Ground-state bootstrap of two coupled Kerr oscillators with one-photon driving

Bosonic modes a and b have, with no cut-off on the number of quanta,
  H = a†²a² + a†a − 0.5(a† + a) + b†²b² + b†b − 0.5(b† + b) − 0.25(a†b + b†a).
Bound its lowest eigenvalue E₀ on both sides.

Bounds, including derived ones, are rounded outwards (lower ones down, upper ones up). Widths come from the printed numbers.

Means are taken in a ground state, averaged over (a, b) → (b, a) and complex conjugation, so they are real. The equations of motion are
  [a, H] = 2a†a² + a − 0.25b − 0.5
  [b, H] = 2b†b² − 0.25a + b − 0.5
Stationarity, ⟨[O, H]⟩ = 0, gives
  O = a: 2⟨a†a²⟩ + ⟨a⟩ − 0.25⟨b⟩ − 0.5 = 0
  O = a²: 4⟨a†a³⟩ + 4⟨a²⟩ − 0.5⟨ab⟩ − ⟨a⟩ = 0
  O = ab: 2⟨a†a²b⟩ + 2⟨b†ab²⟩ − 0.25⟨a²⟩ + 2⟨ab⟩ − 0.25⟨b²⟩ − 0.5⟨a⟩ − 0.5⟨b⟩ = 0
  O = b: 2⟨b†b²⟩ − 0.25⟨a⟩ + ⟨b⟩ − 0.5 = 0
No operator lowers the ground energy, so ⟨O†[H, O]⟩ ≥ 0:
  O = a: −2⟨a†²a²⟩ − ⟨a†a⟩ + 0.25⟨b†a⟩ + 0.5⟨a⟩ ≥ 0
  O = a†: 2⟨a†²a²⟩ + 5⟨a†a⟩ − 0.25⟨b†a⟩ − 0.5⟨a⟩ + 1 ≥ 0
  O = a†a: 0.25⟨b†a⟩ + 0.5⟨a⟩ ≥ 0
  O = a†b: 2⟨a†²b†a²b⟩ − 2⟨a†b†²ab²⟩ + 0.25⟨a†b†a²⟩ + 4⟨a†b†ab⟩ − 0.25⟨b†²ab⟩ − 2⟨b†²b²⟩ + 0.5⟨a†ab⟩ − 0.5⟨b†ab⟩ + 0.25⟨b†a⟩ + 0.5⟨b⟩ ≥ 0

For a short certificate, H equals −0.567 + v†Gv, where the positive pivots of G's Gaussian elimination show that it is a sum of squares:
  v = (b², a², b, a, b†, a†, 1), G = [1, 0, 0, 0, 0, 0, −0.1205; 0, 1, 0, 0, 0, 0, −0.1205; 0, 0, 0.98401, −0.2541, 0.1205, 0, −0.4291; 0, 0, −0.2541, 0.98401, 0, 0.1205, −0.4291; 0, 0, 0.1205, 0, 0.01599, 0.0041, −0.0709; 0, 0, 0, 0.1205, 0.0041, 0.01599, −0.0709; −0.1205, −0.1205, −0.4291, −0.4291, −0.0709, −0.0709, 0.53502], pivots ≈ 1.0, 1.0, 0.98, 0.92, 1.8×10⁻⁴, 1.8×10⁻⁴, 0.0014
So E₀ ≥ −0.567.

By themselves, squares O†O with O above degree 2 add nothing, since their leading terms can't cancel. They count in the rows that impose both ⟨O†O⟩ ≥ 0 and ⟨O†[H, O]⟩ ≥ 0. The table has the least and greatest ⟨H⟩ that the constraints allow, for all O up to a degree, from exactly checked semidefinite duals. The width between them is relative to 0.0389, the best upper bound's gain over the best coherent state, whose energy is about −0.5146.

constraints | free moments | lower | upper | width | seconds
squares only | 21 | −0.5535114 | none | — | 0.03
both, degree 2 | 29 | −0.5535114 | −0.5495 | 0.10 | 0.08
both, degree 3 | 66 | −0.5535068708 | −0.5535068707 | 2.6×10⁻⁹ | 0.6

A trial state with 30 oscillator states a mode gives E₀ ≤ −0.5535068707.

With ⟨H⟩ at most the trial state's energy, the constraints bound other means, beside uncertified values.

mean of | certified at degree 3 | an optimum with squares only
a†a | [0.24405, 0.24406] | 0.24
a†²a² | [0.01989, 0.01990] | 0.020
a† + a | [0.96347, 0.96348] | 0.96
a†² + a² | [0.26783, 0.26784] | 0.27
a†b + b†a | [0.47171, 0.47172] | 0.47
a†b† + ab | [0.43117, 0.43118] | 0.43
a†b†ab | [0.05223, 0.05224] | 0.052

The best coherent state, rounded to a = 0.4 and b = 0.4, gives E₀ ≤ −0.5088. On the Fock states |0, 0⟩, |0, 1⟩, |0, 2⟩, |1, 0⟩, |1, 1⟩,
  H = [0, −0.5, 0, −0.5, 0; −0.5, 1, −0.5√2, −0.25, −0.5; 0, −0.5√2, 4, 0, −0.25√2; −0.5, −0.25, 0, 1, −0.5; 0, −0.5, −0.25√2, −0.5, 2],
and the vector (1, 0.53, 0.1, 0.49, 0.22) gives E₀ ≤ −0.510. The ratio ⟨a†²a²⟩/⟨a†a⟩² is in [0.3339, 0.3342], so the number distribution is narrower than Poisson's. The variance of a + a† is in [0.8276, 0.8277], below the vacuum's 1. The covariance of a†a and b†b is negative, in [−0.007336, −0.007320].